A dilute three-dimensional Bose gas with a hard core and one repulsive step

Spinless bosons fill space, with ħ = mass = 1 and a pair potential v(r) that is infinite for r < 0.4, 100 up to r = 1 and 0 beyond. We bound the ground-state energy per particle, e, in the thermodynamic limit, at the densities n = 0.00001, n = 0.000002, n = 2×10⁻¹¹ and n = 2×10⁻¹⁹.

Bounds on e are rounded outwards (lower ones down, upper ones up), and the gaps between them come from the printed numbers. Each k² is rounded down.

Solve ∇²f = vf outwards, with sinh(κr)/r and cosh(κr)/r, κ = √v: κ = 10 gives f′/f = 9.000 at r = 1. Matching 1 − a/r gives the scattering length a = 9.000/10 = 0.9000. Energies marked * are in units of the dilute limit, 2πna.

Dyson's lemma. If −∇²f + vf = k²f has f > 0 and f′ ≥ 0 up to R, then integrating along rays in the other particles' Voronoi cells gives H ≥ k²X/2, where X counts the particles with a neighbour within R. The others form a packing, so their share is at most √2/(nR³) (Hales), and e ≥ k²(1 − share)/2.

From above, take such an f with f′(b) just above 0, scaled to 1 from b on. Its product over pairs has e = (n/2)∫g(v − ½∇²ln f) (Jackson–Feenberg). The bracket is nonnegative, and as f ≤ 1 the pair distribution obeys g ≤ f²/(1 − h)², with h = n∫(1 − f²). So e ≤ e₂/(1 − h)², where e₂ = (n/2)∫(f′² + vf²).

Quantity | n = 0.00001 | n = 0.000002 | n = 2×10⁻¹¹ | n = 2×10⁻¹⁹
na³ | 7.29×10⁻⁶ | 1.46×10⁻⁶ | 1.46×10⁻¹¹ | 1.46×10⁻¹⁹
R | 66 | 120 | 5500 | 2.6×10⁶
k² | 0.00000962 | 0.00000158 | 1.62×10⁻¹¹ | 1.53×10⁻¹⁹
packed share | 0.492 | 0.409 | 0.425 | 0.402
e* ≥ | 0.0432 | 0.0412 | 0.0411 | 0.0404
b | 20 | 40 | 2000 | 800000
h | 0.00927 | 0.00733 | 0.000181 | 2.90×10⁻⁷
e₂* | 1.0566 | 1.0276 | 1.00054 | 1.0000
e* ≤ | 1.0765 | 1.0429 | 1.0010 | 1.0001

Cells (Lieb–Yngvason). In Neumann cells of side ℓ, keep a share η of the kinetic energy, with gap Δ = ηπ²/(2ℓ²), and turn the rest into UX, with U = (1 − η)k²/2. In the constant state |0⟩ of p particles, let q be the chance that a pair is within R, and q₀ ≤ 1 its value without walls. Then ⟨X⟩ ≥ x = p(q/q₀)(1 − (1 − q₀)^(p−1)), and counting pairs gives ⟨X²⟩/⟨X⟩ ≤ w = min(p, p(p − 1)q[2 + (p − 2)(4q₀ + (p − 3)q)]/x). Since X ≥ X|0⟩⟨0|X/⟨X⟩, the cell's energy Eₚ is at least the smaller root of E² − (Δ + Uw)E + ΔUx, and E₁ = 0. If Eₚ ≥ μp − c up to a p at which Eₚ ≥ μp, superadditivity extends that to all p, and e ≥ μ − c/(nℓ³). The tables show a few p, and their x, w and Eₚ* use unrounded inputs.

n = 0.00001: ℓ = 64, R = 23, k² = 0.000238 and η = 0.39 give Δ* = 8.31, U* = 1.28 and q = 0.1250. Take μ* = 0.3360.
p | 2 | 5 | 8
x | 0.2501 | 1.862 | 4.013
w | 2.000 | 5.000 | 8.000
Eₚ* | 0.2511 | 1.501 | 2.694
Eₚ* − μ*p | −0.4209 | −0.179 | 0.006
The worst of all p ≤ 8 is p = 2, so e* ≥ 0.3360 − 0.4209/2.62144, which certifies 0.175.

n = 0.000002: ℓ = 110, R = 37, k² = 0.0000557 and η = 0.35 give Δ* = 12.6, U* = 1.60 and q = 0.1057. Take μ* = 0.4359.
p | 2 | 6 | 10
x | 0.2115 | 2.310 | 5.243
w | 2.000 | 6.000 | 10.00
Eₚ* | 0.2748 | 2.347 | 4.366
Eₚ* − μ*p | −0.597 | −0.2684 | 0.007
The worst of all p ≤ 10 is p = 2, so e* ≥ 0.4359 − 0.597/2.662, which certifies 0.211.

n = 2×10⁻¹¹: ℓ = 8400, R = 1100, k² = 2.03×10⁻⁹ and η = 0.16 give Δ* = 98.9, U* = 7.54 and q = 0.008082. Take μ* = 1.026.
p | 2 | 5 | 11 | 23 | 34
x | 0.01616 | 0.1594 | 0.8523 | 3.710 | 7.827
w | 2.000 | 2.192 | 3.046 | 6.817 | 13.00
Eₚ* | 0.1058 | 1.039 | 5.459 | 21.47 | 36.35
Eₚ* − μ*p | −1.9462 | −4.091 | −5.827 | −2.128 | 1.466
The worst of all p ≤ 34 is p = 11, so e* ≥ 1.026 − 5.827/11.85408, which certifies 0.534.

n = 2×10⁻¹⁹: ℓ = 8×10⁶, R = 330000, k² = 7.51×10⁻¹⁷ and η = 0.034 give Δ* = 2320, U* = 32.1 and q = 0.0002806. Take μ* = 1.733.
p | 2 | 51 | 102 | 262 | 421
x | 0.0005611 | 0.7103 | 2.848 | 18.47 | 46.67
w | 2.000 | 2.737 | 4.967 | 22.02 | 54.88
Eₚ* | 0.01751 | 22.15 | 88.65 | 556.4 | 1210
Eₚ* − μ*p | −3.44849 | −66.233 | −88.116 | 102.354 | 480.407
The worst of all p ≤ 421 is p = 102, so e* ≥ 1.733 − 88.116/102.4, which certifies 0.872.

Result | n = 0.00001 | n = 0.000002 | n = 2×10⁻¹¹ | n = 2×10⁻¹⁹
e* ≥, cells reoptimized for Temple's Ux(Δ − Uw)/(Δ − Ux) | 0.154 | 0.179 | 0.519 | 0.871
best gap/upper bound | 84% | 80% | 47% | 13%